Free energy of a spin-3/2 Heisenberg cluster of six sites

Quantum spins a, b, c, d, e, f of size 3/2 have H = ΣJ S·S′ = −(a·b + a·f + b·c + b·f + c·f + d·e) + a·e + c·d. With ħ and Boltzmann's constant 1, bound F = −T ln Z at T = 5.

Bounds are rounded outwards (lower ones down, upper ones up), and the gaps between them come from the printed numbers.

There are 4⁶ = 4096 states. With X = S(S + 1) = 15/4, the means mₙ of Hⁿ over them are m₁ = 0, m₂ = ΣJ²XX′/3 = (6×(15/4)² + 2×(15/4)²)/3 = 75/2 and, with two triangles, abf and bcf, m₃ = (2/3)ΣΠ(JX) − ΣJ³XX′/6 = (2/3)(−2×3375/64) − (−225/4)/6 = −975/16. Exact integer traces give the next ones as 125055/32, −77775/4, 82035285/128, −1474317285/256.

Adding angular momenta, −b·(a + c + f) ≥ −27/4, a·e ≥ −15/4, −f·(a + c) ≥ −9/2, c·d ≥ −15/4 and −d·e ≥ −9/4, so H ≥ −21. Likewise −(a·b + a·f + b·f) ≤ 21/4, a·e ≤ 9/4, −c·(b + f) ≤ 6, c·d ≤ 9/4 and −d·e ≤ 15/4, so H ≤ 39/2.

Z/4096 is the mean over the spectrum of φ(x) = exp(−(1/5)x), whose derivatives alternate in sign. A Gauss, Radau or Lobatto rule replaces the spectrum by a few weighted nodes with the same first K moments. It fixes none, one or both of those two ends as nodes, and the others are the roots of an orthogonal polynomial. By Hermite's remainder it overestimates Z if it has a node at −21, and otherwise underestimates it.
K = 2: Radau gives (25/319) φ(−21) + (294/319) φ(25/14) ≈ 5.226 + 0.645, so F ≥ −50.439.
   Radau gives (507/557) φ(−25/13) + (50/557) φ(39/2) ≈ 1.337 + 0.002, so F ≤ −43.048.
K = 3: Lobatto gives 0.04435 φ(−21) + 0.9085 φ(25/1984) + 0.04718 φ(39/2) ≈ 2.958 + 0.906 + 0.001, so F ≥ −48.349.
   Gauss, from the roots of 8x² + 13x − 300, gives 0.43424 φ(−6.9899) + 0.5658 φ(5.365) ≈ 1.7574 + 0.1935, so F ≤ −44.930.
K = 4: Radau, from the roots of 78800x² − 158992x − 2442425, gives 0.01438 φ(−21) + 0.55400 φ(−4.6492) + 0.4316 φ(6.667) ≈ 0.9589 + 1.4039 + 0.1138, so F ≥ −46.124.
   Radau, from the roots of 79880x² + 396344x − 2482925, gives 0.31545 φ(−8.5832) + 0.67016 φ(3.6214) + 0.01439 φ(39/2) ≈ 1.7557 + 0.3248 + 0.0003, so F ≤ −45.252.
K = 5: Lobatto, from the roots of x² + 0.99808x − 31.033, gives 0.0094962 φ(−21) + 0.44292 φ(−6.0921) + 0.54006 φ(5.0940) + 0.0075205 φ(39/2) ≈ 0.633 + 1.498 + 0.195 + 0.0002, so F ≥ −45.811.
   Gauss, from the roots of x³ + 4.498342x² − 96.90269x − 107.7503, gives 0.129203 φ(−11.8875) + 0.61179 φ(−1.0714) + 0.2590 φ(8.461) ≈ 1.3925 + 0.7580 + 0.0477, so F ≤ −45.527.
K = 6: Radau, from the roots of x³ − 0.71160x² − 86.391x + 53.733, gives 0.004397 φ(−21) + 0.2201 φ(−9.253) + 0.5866 φ(0.6216) + 0.1889 φ(9.343) ≈ 0.293 + 1.401 + 0.518 + 0.029, so F ≥ −45.624.
   Radau, from the roots of x³ + 8.4623x² − 77.234x − 230.96, gives 0.08977 φ(−13.03) + 0.5537 φ(−2.506) + 0.3537 φ(7.073) + 0.002859 φ(39/2) ≈ 1.216 + 0.914 + 0.086 + 6×10⁻⁵, so F ≤ −45.567.

Twenty traces took 11 s. Gaps are relative to −T ln 4096 − F, which is 4.01 at the last row's midpoint, and K = 11 is skipped.
K | F ≥ | F ≤ | gap
6 | −45.624 | −45.567 | 1.4%
7 | −45.605 | −45.590 | 0.37%
8 | −45.5955 | −45.5930 | 0.062%
9 | −45.59465 | −45.59418 | 0.012%
10 | −45.594339 | −45.594274 | 0.0016%
12 | −45.5943080 | −45.5943067 | 3.2×10⁻⁵%
For the lower bound at K = 6, the floor −19.16 from a certified diagonalization gives −45.615.

The susceptibility has χT = tr M²e^(−H/T)/Z, with M = ΣSᶻ. The same rules bound that trace, on the spectrum weighted by M², and it is divided by the opposite bound on Z. The mean of M² over all states is ΣX/3 = 15/2, that of M²H is (2/9)ΣJXX′ = −25/2, and higher powers of H give 2275/8, −96995/64, 469925/16, −33720445/128. With K = 12:
T | F ≥ | F ≤ | χT ≥ | χT ≤
20 | −167.317 | −167.316 | 8.120 | 8.121
10 | −85.139 | −85.138 | 8.693 | 8.694
5 | −45.595 | −45.594 | 9.437 | 9.438
5/2 | −28.512 | −28.510 | 8.819 | 8.828
5/4 | −22.65 | −22.50 | 5.74 | 7.02